# What squares of pair operators can't prove: one C=C bond of vinylsilane

Vinylsilane (C₂H₆Si, SMILES C=C[SiH3], with its heavy atoms numbered from the left). Bond lengths in Å: C1–C2 1.32. We keep 4 electrons in 4 localized RHF/6-31G* orbitals, and freeze the other 28. Filled in the mean field: 1 = σ(C1–C2), 2 = π(C1–C2). Empty: 3 = π*(C1–C2), 4 = σ*(C1–C2).

H = Σ h_pq E_pq + ½ Σ (pq|rs) (E_pq E_rs − δ_qr E_ps), where E_pq = a†_p↑ a_q↑ + a†_p↓ a_q↓. It is defined by these rounded integrals, in millihartree, with h_pq = h_qp and (pq|rs) = (qp|rs) = (rs|pq). Any others are zero.
h11 = −2616, h22 = −1792, h33 = −1542, h44 = −1270, h14 = 8, h23 = 7
(11|11) = 770, (11|22) = 514, (11|33) = 521, (11|44) = 687, (22|22) = 446, (22|33) = 461, (22|44) = 495, (33|33) = 504, (33|44) = 528, (44|44) = 670
(12|12) = 66, (13|13) = 24, (14|14) = 142, (23|23) = 133, (24|24) = 27, (34|34) = 41
(11|14) = −2, (11|23) = −1, (22|14) = −3, (22|23) = −5, (44|14) = −3, (44|23) = −3
(12|24) = −1, (12|34) = 47, (13|24) = 25, (14|23) = 104

Proved bounds are rounded outwards, and gaps and percentages come from the printed numbers. Means, estimates and other approximate numbers below are rounded one at a time, so a list of them can miss its exact total in the last digit, and one that shows as zero may just be small.

A lower bound L on the lowest energy E of 4 electrons is proved by writing H − L as a sum of squares |A|² = A†A, plus terms that vanish for 4 electrons. Suppose that each A is a linear combination of annihilators and products of two annihilators, or is the adjoint of one. These are the D and Q conditions on the two-electron density matrix. How high can L be? It can't exceed the mean of H under any linear rule for taking means that gives 1 the mean 1, those vanishing terms the mean 0, and each such square a nonnegative mean, even if no state has those means. The aim is to build such a rule by hand, with as low an energy as possible, and then to find a square of another type that rules it out.

## How pairs couple

The mean-field determinant Φ = |2200⟩ has the energy −2·2616 − 2·1792 + 770 + 446 + 4·514 − 2·66 = −5676. Let P_pp = a_p↓ a_p↑ and P_pq = a_q↓ a_p↑ + a_p↓ a_q↑ remove singlet pairs, and let R_pq = (√2 a_q↑ a_p↑, a_q↓ a_p↑ + a_q↑ a_p↓, √2 a_q↓ a_p↓) remove a triplet pair. Write P12 for P_pq with p = 1 and q = 2, and so on. Each of these operators with p ≠ q is √2 times a normalized one.

H moves a normalized pair from the filled orbitals i, j to the empty orbitals a, b with the amplitude (ia|jb) + (ib|ja) for a singlet and (ia|jb) − (ib|ja) for a triplet, except that each doubly occupied orbital brings a factor 1/√2. Where that factor occurs once, we use 0.7, which keeps the numbers rational and just shrinks that excitation by 1%.

| singlet from | to 33 | to 34 | to 44 |
| --- | --- | --- | --- |
| 11 | 24 | 0 | 142 |
| 12 | 0 | 129 | 0 |
| 22 | 133 | 0 | 27 |

| triplet from | to 34 |
| --- | --- |
| 12 | −79 |

## A density matrix that no state has

In a real state, each excitation with the amplitude t has to be paid for with a probability t² of being excited. But pair operators can't tell whether several excitations share the same probability. Choose some filled orbitals and as many empty ones, and let Ω be Φ with all the electrons of the first moved into the second. Match the pairs in the first set one-to-one with those in the second, singlets with singlets and triplets with triplets, and let χ be the sum of those pair excitations of Φ, each with the sign that lowers the energy. Then take means with
ρ = (|Φ⟩⟨Φ| + t |χ⟩⟨Φ| + t |Φ⟩⟨χ| + t² |Ω⟩⟨Ω|)/(1 + t²).
With two or more orbitals in each set, this isn't a positive operator. But if A removes two electrons, with the vectors of coefficients x on the chosen filled pairs and y on the chosen empty ones, then |AΦ| ≥ |x|, |AΩ| ≥ |y| and |⟨Aχ|AΦ⟩| ≤ |x||y|. So the mean of |A|² is at least (|x| − t|y|)²/(1 + t²) ≥ 0. The same holds if A adds two, with x and y exchanged, and operators that add or remove one electron don't see χ at all. With v = −⟨χ|H|Φ⟩, which is the sum of the sizes of the matched amplitudes with each triplet counted three times, and Δ for the energy of Ω above Φ, the mean of H lies (2tv − t²Δ)/(1 + t²) below that in Φ. The best t makes this √(Δ²/4 + v²) − Δ/2. Of the choices that empty just one orbital, the table has only the main ones.

| emptied | filled | v for the best matching | Δ | lowering |
| --- | --- | --- | --- | --- |
| 1 | 4 | 142 | 2594 | 7.8 |
| 2 | 3 | 133 | 670 | 25.4 |
| 12 | 34 | 142 + 129 + 133 + 3·79 = 641 | 3256 | 121.6 |

The best choice has Ω = |0022⟩ and
χ = (−P44†P11 − 0.5 P34†P12 − P33†P22 + 0.5 R34†·R12) Φ.
The best t is the unrounded lowering divided by v, so take t = 0.19. The mean of H is then −5676 − 126.0384/1.0361 ≤ −5797.6, and no proof from these squares can give a higher L.

For comparison, diagonalizing gives E ≈ −5722.9, and solving the semidefinite program shows that the best such proof gives L ≈ −5798.1 (both computed, not proved). So the true correlation energy is about 46.9, these squares allow 122.1, and ρ accounts for 99% of the difference.

## Looking for a square that it makes negative

The flaw in ρ is that one rare event, Ω, supports many excitations at once. An operator that undoes one electron's excitation can see that, because it meets every pair excitation that this electron is part of. So try squares of A + Σ c B, where A is E_ia, or the spin vector S_ia = ½ a_i† σ a_a with σ the Pauli matrices, and each B is an excitation E_bj or S_bj. Here i and j are among the orbitals that Ω empties, and a and b among those that it fills. Leaving out the factor 1/(1 + t²), the mean of |E_ia|² is 2t², from Ω, that of |E_bj|² is 2, from Φ, and that of E_ia†E_bj is t m, where m = ⟨χ|E_ai E_bj|Φ⟩. Different B have no cross terms. The best coefficients are therefore c = −t m/2, and leave (2 − Σ m²/2) t². For spin vectors, with m = ⟨χ|S_ai·S_bj|Φ⟩, each 2 becomes 1.5.

| A | m | lowest mean, divided by t² |
| --- | --- | --- |
| E14 | −2 with E41, −4 with E32 | −8.00 |
| E23 | −4 with E41, −2 with E32 | −8.00 |

The lowest mean is exactly zero for the other choices of A, which are E13, E24, S13, S14, S23 and S24.

So ρ fails the G condition. Take the square |E14 + 0.19 E41 + 0.38 E32|². Its values in Φ, between Φ and χ, and in Ω are 0.361, −1.9 and 2, so its mean is
(0.361 − 3.8 t + 2 t²)/(1 + t²) ≈ −0.28.
A square can't have a negative mean in any state, so no state, pure or mixed, has the one- and two-electron density matrices of ρ.

## What such squares add to the proof

A square can raise L only if it is negative under every rule that reaches L, and it stays useful in a tight proof only if it is nearly zero in the true ground state. These can pull apart, so beside each of the most negative ones, up to five in all, try the same operators with the coefficients that make it smallest in the ground state. The last column is the rise in the best L when that one square is allowed too (computed, not proved).

| operator to square | mean with ρ | mean in the ground state | rise in L |
| --- | --- | --- | --- |
| E14 + 0.19 E41 + 0.38 E32 | −0.279 | 0.219 | 18.0 |
| E14 + 0.05 E41 + 0.08 E32 | −0.067 | 0.000 | 23.6 |
| E23 + 0.38 E41 + 0.19 E32 | −0.279 | 0.189 | 17.8 |
| E23 + 0.07 E41 + 0.17 E32 | −0.092 | 0.001 | 17.6 |

## Result

It is proved that squares of pair operators alone can't give a bound above −5797.6 for this Hamiltonian, which is about 75 millihartree below the computed E. With all the squares in the last table they would give about −5757.3, and with every square of a one-electron operator (the full G condition) about −5724.2.

# The same method for 6 electrons in 5 orbitals of carbonyl ylide with its C3–H7 bond stretched to 2.40 Å

Carbonyl ylide (C₂H₄O, SMILES C=[O+][CH2-], with its heavy atoms numbered from the left), with its C3–H7 bond stretched from 1.07 to 2.40 Å. Bond lengths in Å: C1–O, O–C3 1.29; C3–H6 1.08. We keep 6 electrons in 5 localized RHF/6-31G orbitals, and freeze the other 18. Filled in the mean field: 1 = σ(C3–H6), 2 = π(C1–O–C3), 3 = σ(C3–H7). Empty: 4 = σ*(C3–H7), 5 = σ*(C3–H6).

H = Σ h_pq E_pq + ½ Σ (pq|rs) (E_pq E_rs − δ_qr E_ps), where E_pq = a†_p↑ a_q↑ + a†_p↓ a_q↓. It is defined by these rounded integrals, in units of 10 millihartree, with h_pq = h_qp and (pq|rs) = (qp|rs) = (rs|pq). Any others are zero.
h11 = −268, h22 = −234, h33 = −188, h44 = −186, h55 = −171, h13 = −1, h15 = −22, h34 = −41, h35 = −2
(11|11) = 68, (11|22) = 30, (11|33) = 32, (11|44) = 35, (11|55) = 63, (22|22) = 60, (22|33) = 24, (22|44) = 28, (22|55) = 30, (33|33) = 42, (33|44) = 44, (33|55) = 31, (44|44) = 49, (44|55) = 33, (55|55) = 64
(12|12) = 1, (13|13) = 3, (14|14) = 2, (15|15) = 15, (34|34) = 18, (35|35) = 2, (45|45) = 2
(11|13) = −4, (11|14) = −3, (11|15) = 3, (11|34) = 13, (11|35) = 4, (11|45) = −2, (22|14) = −1, (22|15) = 5, (22|34) = 8, (22|35) = −1, (22|45) = −3, (33|13) = 3, (33|14) = 2, (33|15) = 5, (33|35) = −2, (44|13) = 3, (44|14) = 2, (44|15) = 7, (44|34) = 1, (44|35) = −2, (44|45) = −1, (55|13) = −4, (55|14) = −3, (55|15) = −1, (55|34) = 12, (55|35) = 5, (55|45) = −2
(13|14) = 2, (13|15) = 3, (13|34) = 1, (13|35) = −1, (13|45) = 1, (14|15) = 1, (14|34) = 1, (14|45) = 1, (15|34) = 4, (15|35) = −3, (15|45) = −2, (34|35) = 1, (34|45) = −3, (35|45) = 1

A lower bound L on the lowest energy E of 6 electrons is proved by writing H − L as a sum of squares |A|² = A†A, plus terms that vanish for 6 electrons. Suppose that each A is a linear combination of annihilators and products of two annihilators, or is the adjoint of one.

## How pairs couple

The mean-field determinant Φ = |22200⟩ has the energy −2·268 − 2·234 − 2·188 + 68 + 60 + 42 + 4·30 + 4·32 + 4·24 − 2·1 − 2·3 = −874.

| singlet from | to 44 | to 45 | to 55 |
| --- | --- | --- | --- |
| 11 | 2 | 1.4 | 15 |
| 12 | 0 | 0 | 0 |
| 13 | 1.4 | 4 | −4.2 |
| 22 | 0 | 0 | 0 |
| 23 | 0 | 0 | 0 |
| 33 | 18 | 1.4 | 2 |

| triplet from | to 45 |
| --- | --- |
| 12 | 0 |
| 13 | −4 |
| 23 | 0 |

## A density matrix that no state has

Of the choices that empty just one orbital, the table has only the main ones.

| emptied | filled | v for the best matching | Δ | lowering |
| --- | --- | --- | --- | --- |
| 3 | 4 | 18 | 41 | 6.78 |
| 12 | 45 | 15 | 327 | 0.69 |
| 13 | 45 | 15 + 4 + 18 + 3·4 = 49 | 225 | 10.21 |
| 23 | 45 | 18 | 291 | 1.11 |

The best choice has Ω = |02022⟩ and
χ = (−P55†P11 − 0.5 P45†P13 − P44†P33 + 0.5 R45†·R13) Φ.
The best t is the unrounded lowering divided by v, so take t = 0.21. The mean of H is then −874 − 10.6575/1.0441 ≤ −884.20, and no proof from these squares can give a higher L.

For comparison, diagonalizing gives E ≈ −883.10, and solving the semidefinite program shows that the best such proof gives L ≈ −886.81 (both computed, not proved). So the true correlation energy is about 9.10, these squares allow 12.81, and ρ accounts for 30% of the difference.

## Looking for a square that it makes negative

| A | m | lowest mean, divided by t² |
| --- | --- | --- |
| E15 | −2 with E51, −4 with E43 | −8.00 |
| E34 | −4 with E51, −2 with E43 | −8.00 |

The lowest mean is exactly zero for the other choices of A, which are E14, E35, S14, S15, S34 and S35.

So ρ fails the G condition. Take the square |E15 + 0.21 E51 + 0.42 E43|². Its values in Φ, between Φ and χ, and in Ω are 0.441, −2.1 and 2, so its mean is
(0.441 − 4.2 t + 2 t²)/(1 + t²) ≈ −0.34.
A square can't have a negative mean in any state, so no state, pure or mixed, has the one- and two-electron density matrices of ρ.

## What such squares add to the proof

The last column is the rise in the best L when that one square is allowed too (computed, not proved).

| operator to square | mean with ρ | mean in the ground state | rise in L |
| --- | --- | --- | --- |
| E15 + 0.21 E51 + 0.42 E43 | −0.338 | 0.297 | 0.35 |
| E15 + 0.08 E51 + 0.03 E43 | −0.014 | 0.003 | 0.14 |
| E34 + 0.42 E51 + 0.21 E43 | −0.338 | 0.374 | 0.06 |
| E34 + 0.02 E51 + 0.39 E43 | 0.031 | 0.010 | 0.06 |

## Result

It is proved that squares of pair operators alone can't give a bound above −884.20 for this Hamiltonian, which is about 11 millihartree below the computed E. With all the squares in the last table they would give about −886.14, and with every square of a one-electron operator (the full G condition) about −883.16.

# The same method for 6 electrons in 6 orbitals of the singlet [CH]N=C=O

The singlet C₂HNO (SMILES [CH]N=C=O, with its heavy atoms numbered from the left). Bond lengths in Å: C1–N 1.29; N–C3 1.21. We keep 6 electrons in 6 localized RHF/cc-pVDZ orbitals, and freeze the other 22. Filled in the mean field: 1 = σ(N–C3), 2 = π(C1–N–C3), 3 = sp(C1). Empty: 4 = π*(C1–N), 5 = σ*(N–C3), 6 = outer sp(C1). Outer orbitals lie beyond the valence shells. Only the repulsion integrals that round to at least 10 millihartree in size are kept, and the mean field of the others is included in h.

H = Σ h_pq E_pq + ½ Σ (pq|rs) (E_pq E_rs − δ_qr E_ps), where E_pq = a†_p↑ a_q↑ + a†_p↓ a_q↓. It is defined by these rounded integrals, in millihartree, with h_pq = h_qp and (pq|rs) = (qp|rs) = (rs|pq). Any others are zero.
h11 = −3638, h22 = −2810, h33 = −2230, h44 = −2152, h55 = −2043, h66 = −1213, h13 = −6, h15 = −266, h16 = 21, h24 = 170, h35 = −42, h36 = 272
(11|11) = 826, (11|22) = 560, (11|33) = 260, (11|44) = 331, (11|55) = 751, (11|66) = 238, (22|22) = 551, (22|33) = 318, (22|44) = 398, (22|55) = 550, (22|66) = 284, (33|33) = 628, (33|44) = 515, (33|55) = 274, (33|66) = 538, (44|44) = 566, (44|55) = 342, (44|66) = 444, (55|55) = 758, (55|66) = 248, (66|66) = 495
(12|12) = 70, (14|14) = 15, (15|15) = 146, (24|24) = 75, (25|25) = 28, (34|34) = 67, (36|36) = 119, (46|46) = 19
(11|15) = 61, (11|16) = −21, (11|24) = −125, (11|35) = 22, (11|36) = −19, (22|15) = 87, (22|24) = −83, (22|35) = 12, (22|36) = −39, (33|15) = 26, (33|24) = 76, (33|35) = −27, (33|36) = −156, (33|56) = 16, (44|15) = 52, (44|24) = 61, (44|35) = −11, (44|36) = −124, (44|56) = 12, (55|15) = 58, (55|16) = −20, (55|24) = −114, (55|35) = 25, (55|36) = −24, (66|15) = 22, (66|24) = 61, (66|35) = −23, (66|36) = −117, (66|56) = 11
(12|14) = −31, (12|25) = 19, (12|45) = −16, (14|25) = −12, (15|24) = −32, (23|34) = 20, (24|35) = −10, (24|36) = −31, (25|45) = −14, (34|46) = −16, (35|36) = 10, (36|56) = −12

A lower bound L on the lowest energy E of 6 electrons is proved by writing H − L as a sum of squares |A|² = A†A, plus terms that vanish for 6 electrons. Suppose that each A is a linear combination of annihilators and products of two annihilators, or is the adjoint of one.

## How pairs couple

The mean-field determinant Φ = |222000⟩ has the energy −2·3638 − 2·2810 − 2·2230 + 826 + 551 + 628 + 4·560 + 4·260 + 4·318 − 2·70 = −10939.

| singlet from | to 44 | to 45 | to 46 | to 55 | to 56 | to 66 |
| --- | --- | --- | --- | --- | --- | --- |
| 11 | 15 | 0 | 0 | 146 | 0 | 0 |
| 12 | 0 | −44 | 0 | 0 | 0 | 0 |
| 13 | 0 | 0 | 0 | 0 | 0 | 0 |
| 22 | 75 | 0 | 0 | 28 | 0 | 0 |
| 23 | 0 | −10 | −31 | 0 | 0 | 0 |
| 33 | 67 | 0 | 0 | 0 | 14 | 119 |

| triplet from | to 45 | to 46 | to 56 |
| --- | --- | --- | --- |
| 12 | 20 | 0 | 0 |
| 13 | 0 | 0 | 0 |
| 23 | −10 | −31 | 0 |

## A density matrix that no state has

Of the choices that empty just one orbital, the table has only the main ones.

| emptied | filled | v for the best matching | Δ | lowering |
| --- | --- | --- | --- | --- |
| 1 | 5 | 146 | 3222 | 6.6 |
| 2 | 4 | 75 | 1179 | 4.8 |
| 3 | 4 | 67 | 518 | 8.5 |
| 3 | 6 | 119 | 1677 | 8.4 |
| 12 | 45 | 146 + 44 + 75 + 3·20 = 325 | 4431 | 23.7 |
| 12 | 46 | 75 | 7016 | 0.8 |
| 12 | 56 | 146 | 5850 | 3.6 |
| 13 | 45 | 146 + 67 = 213 | 3758 | 12.0 |
| 13 | 46 | 15 + 119 = 134 | 4517 | 4.0 |
| 13 | 56 | 146 + 119 = 265 | 4883 | 14.3 |
| 23 | 45 | 28 + 10 + 67 + 3·10 = 135 | 2797 | 6.5 |
| 23 | 46 | 75 + 31 + 119 + 3·31 = 318 | 2804 | 35.6 |
| 23 | 56 | 28 + 119 = 147 | 3886 | 5.6 |
| 123 | 456 | 146 + 44 + 75 + 31 + 119 + 3·20 + 3·31 = 568 | 6040 | 53.0 |

The best choice has Ω = |000222⟩ and
χ = (−P55†P11 + 0.5 P45†P12 − P44†P22 + 0.5 P46†P23 − P66†P33 − 0.5 R45†·R12 + 0.5 R46†·R23) Φ.
The best t is the unrounded lowering divided by v, so take t = 0.093. The mean of H is then −10939 − 53.40804/1.008649 ≤ −10991.9, and no proof from these squares can give a higher L.

For comparison, diagonalizing gives E ≈ −10971.3, and solving the semidefinite program shows that the best such proof gives L ≈ −11020.5 (both computed, not proved). So the true correlation energy is about 32.3, these squares allow 81.5, and ρ accounts for 42% of the difference.

## Looking for a square that it makes negative

| A | m | lowest mean, divided by t² |
| --- | --- | --- |
| E15 | −2 with E51, 4 with E42 | −8.00 |
| E16 | none | 2.00 |
| E24 | 4 with E51, −2 with E42, 4 with E63 | −16.00 |
| E35 | none | 2.00 |
| E36 | 4 with E42, −2 with E63 | −8.00 |
| S16 | none | 1.50 |
| S35 | none | 1.50 |

The lowest mean is exactly zero for the other choices of A, which are E14, E25, E26, E34, S14, S15, S24, S25, S26, S34 and S36.

So ρ fails the G condition. Take the square |E24 − 0.19 E51 + 0.09 E42 − 0.19 E63|². Its values in Φ, between Φ and χ, and in Ω are 0.1606, −1.7 and 2, so its mean is
(0.1606 − 3.4 t + 2 t²)/(1 + t²) ≈ −0.14.
A square can't have a negative mean in any state, so no state, pure or mixed, has the one- and two-electron density matrices of ρ.

## What such squares add to the proof

The last column is the rise in the best L when that one square is allowed too (computed, not proved).

| operator to square | mean with ρ | mean in the ground state | rise in L |
| --- | --- | --- | --- |
| E15 + 0.09 E51 − 0.19 E42 | −0.069 | 0.060 | 0.1 |
| E15 + 0.04 E51 − 0.02 E42 | −0.008 | 0.000 | 0.1 |
| E24 − 0.19 E51 + 0.09 E42 − 0.19 E63 | −0.137 | 0.105 | 2.4 |
| E24 − 0.02 E51 + 0.07 E42 − 0.04 E63 | −0.039 | 0.003 | 0.7 |
| E36 − 0.19 E42 + 0.09 E63 | −0.069 | 0.046 | 7.7 |
| E36 − 0.04 E42 + 0.07 E63 | −0.025 | 0.000 | 8.5 |

## Result

It is proved that squares of pair operators alone can't give a bound above −10991.9 for this Hamiltonian, which is about 21 millihartree below the computed E. With all the squares in the last table they would give about −11009.2, and with every square of a one-electron operator (the full G condition) about −10974.0.

# The same method for one O–H σ bond and two lone pairs of carbamic acid

Carbamic acid (CH₃NO₂, SMILES NC(=O)O, with its heavy atoms numbered from the left). Bond lengths in Å: O4–H7 0.97. We keep 6 electrons in 6 localized RHF/6-31G orbitals, and freeze the other 26. Filled in the mean field: 1 = σ(O4–H7), 2 = sp(O4), 3 = p(O4). Empty: 4 = σ*(O4–H7), 5 = outer p(O4), 6 = outer sp(O4). Outer orbitals lie beyond the valence shells. Only the repulsion integrals that round to at least 20 millihartree in size are kept, and the mean field of the others is included in h.

H = Σ h_pq E_pq + ½ Σ (pq|rs) (E_pq E_rs − δ_qr E_ps), where E_pq = a†_p↑ a_q↑ + a†_p↓ a_q↓. It is defined by these rounded integrals, in millihartree, with h_pq = h_qp and (pq|rs) = (qp|rs) = (rs|pq). Any others are zero.
h11 = −4245, h22 = −4119, h33 = −3825, h44 = −2770, h55 = −2218, h66 = −2230, h12 = −293, h14 = −700, h24 = −47, h26 = 808, h35 = 789, h46 = −60
(11|11) = 848, (11|22) = 594, (11|33) = 637, (11|44) = 707, (11|55) = 558, (11|66) = 520, (22|22) = 890, (22|33) = 693, (22|44) = 519, (22|55) = 603, (22|66) = 724, (33|33) = 731, (33|44) = 533, (33|55) = 628, (33|66) = 586, (44|44) = 675, (44|55) = 482, (44|66) = 460, (55|55) = 577, (55|66) = 535, (66|66) = 643
(12|12) = 34, (13|13) = 58, (14|14) = 179, (15|15) = 20, (23|23) = 83, (24|24) = 35, (25|25) = 28, (26|26) = 164, (34|34) = 22, (35|35) = 141, (36|36) = 25, (45|45) = 21, (46|46) = 22, (56|56) = 53
(11|12) = 27, (11|14) = 97, (11|24) = 46, (11|26) = −132, (11|35) = −143, (11|46) = 29, (22|12) = 32, (22|14) = 167, (22|24) = −21, (22|26) = −220, (22|35) = −174, (33|12) = 26, (33|14) = 161, (33|26) = −162, (33|35) = −180, (44|24) = 40, (44|26) = −108, (44|35) = −110, (44|46) = 36, (55|12) = 21, (55|14) = 125, (55|26) = −129, (55|35) = −139, (66|12) = 25, (66|14) = 130, (66|26) = −148, (66|35) = −127
(12|14) = 23, (12|24) = 25, (13|23) = 38, (13|34) = 29, (13|45) = −30, (13|56) = 24, (14|26) = −80, (14|35) = −92, (23|25) = −24, (23|45) = −20, (23|56) = 57, (25|36) = 25, (26|35) = 111

A lower bound L on the lowest energy E of 6 electrons is proved by writing H − L as a sum of squares |A|² = A†A, plus terms that vanish for 6 electrons. Suppose that each A is a linear combination of annihilators and products of two annihilators, or is the adjoint of one.

## How pairs couple

The mean-field determinant Φ = |222000⟩ has the energy −2·4245 − 2·4119 − 2·3825 + 848 + 890 + 731 + 4·594 + 4·637 + 4·693 − 2·34 − 2·58 − 2·83 = −14563.

| singlet from | to 44 | to 45 | to 46 | to 55 | to 56 | to 66 |
| --- | --- | --- | --- | --- | --- | --- |
| 11 | 179 | 0 | 0 | 20 | 0 | 0 |
| 12 | 0 | 0 | −80 | 0 | 0 | 0 |
| 13 | 0 | −92 | 0 | 0 | 0 | 0 |
| 22 | 35 | 0 | 0 | 28 | 0 | 164 |
| 23 | 0 | 0 | 0 | 0 | 136 | 0 |
| 33 | 22 | 0 | 0 | 141 | 0 | 25 |

| triplet from | to 45 | to 46 | to 56 |
| --- | --- | --- | --- |
| 12 | 0 | −80 | 0 |
| 13 | −92 | 0 | 0 |
| 23 | 0 | 0 | −86 |

## A density matrix that no state has

Of the choices that empty just one orbital, the table has only the main ones.

| emptied | filled | v for the best matching | Δ | lowering |
| --- | --- | --- | --- | --- |
| 1 | 4 | 179 | 2131 | 14.9 |
| 2 | 6 | 164 | 2991 | 9.0 |
| 3 | 5 | 141 | 2570 | 7.7 |
| 12 | 45 | 179 + 28 = 207 | 5124 | 8.3 |
| 12 | 46 | 179 + 80 + 164 + 3·80 = 663 | 5140 | 84.1 |
| 12 | 56 | 20 + 164 = 184 | 6526 | 5.2 |
| 13 | 45 | 179 + 92 + 141 + 3·92 = 688 | 4739 | 97.9 |
| 13 | 46 | 179 + 25 = 204 | 4903 | 8.5 |
| 13 | 56 | 141 | 6497 | 3.1 |
| 23 | 45 | 35 + 141 = 176 | 4745 | 6.5 |
| 23 | 46 | 164 + 22 = 186 | 4585 | 7.5 |
| 23 | 56 | 164 + 136 + 141 + 3·86 = 699 | 5551 | 86.7 |
| 123 | 456 | 179 + 80 + 92 + 164 + 136 + 141 + 3·80 + 3·92 + 3·86 = 1566 | 7738 | 304.9 |

The best choice has Ω = |000222⟩ and
χ = (−P44†P11 + 0.5 P46†P12 + 0.5 P45†P13 − P66†P22 − 0.5 P56†P23 − P55†P33 + 0.5 R46†·R12 + 0.5 R45†·R13 + 0.5 R56†·R23) Φ.
The best t is the unrounded lowering divided by v, so take t = 0.19. The mean of H is then −14563 − 315.7382/1.0361 ≤ −14867.7, and no proof from these squares can give a higher L.

For comparison, diagonalizing gives E ≈ −14623.1, and solving the semidefinite program shows that the best such proof gives L ≈ −14876.3 (both computed, not proved). So the true correlation energy is about 60.1, these squares allow 313.3, and ρ accounts for 97% of the difference.

## Looking for a square that it makes negative

| A | m | lowest mean, divided by t² |
| --- | --- | --- |
| E14 | −2 with E41, 4 with E62, 4 with E53 | −16.00 |
| E26 | 4 with E41, −2 with E62, −4 with E53 | −16.00 |
| E35 | 4 with E41, −4 with E62, −2 with E53 | −16.00 |

The lowest mean is exactly zero for the other choices of A, which are E15, E16, E24, E25, E34, E36, S14, S15, S16, S24, S25, S26, S34, S35 and S36.

So ρ fails the G condition. Take the square |E14 + 0.19 E41 − 0.38 E62 − 0.38 E53|². Its values in Φ, between Φ and χ, and in Ω are 0.6498, −3.42 and 2, so its mean is
(0.6498 − 6.84 t + 2 t²)/(1 + t²) ≈ −0.56.
A square can't have a negative mean in any state, so no state, pure or mixed, has the one- and two-electron density matrices of ρ.

## What such squares add to the proof

The last column is the rise in the best L when that one square is allowed too (computed, not proved).

| operator to square | mean with ρ | mean in the ground state | rise in L |
| --- | --- | --- | --- |
| E14 + 0.19 E41 − 0.38 E62 − 0.38 E53 | −0.557 | 0.465 | 53.2 |
| E14 + 0.08 E41 − 0.04 E62 − 0.06 E53 | −0.113 | 0.001 | 46.5 |
| E26 − 0.38 E41 + 0.19 E62 + 0.38 E53 | −0.557 | 0.482 | 53.9 |
| E26 − 0.04 E41 + 0.05 E62 + 0.06 E53 | −0.099 | 0.000 | 41.5 |
| E35 − 0.38 E41 + 0.38 E62 + 0.19 E53 | −0.557 | 0.465 | 54.5 |
| E35 − 0.06 E41 + 0.05 E62 + 0.05 E53 | −0.112 | 0.000 | 40.5 |

## Result

It is proved that squares of pair operators alone can't give a bound above −14867.7 for this Hamiltonian, which is about 245 millihartree below the computed E. With all the squares in the last table they would give about −14749.9, and with every square of a one-electron operator (the full G condition) about −14625.0.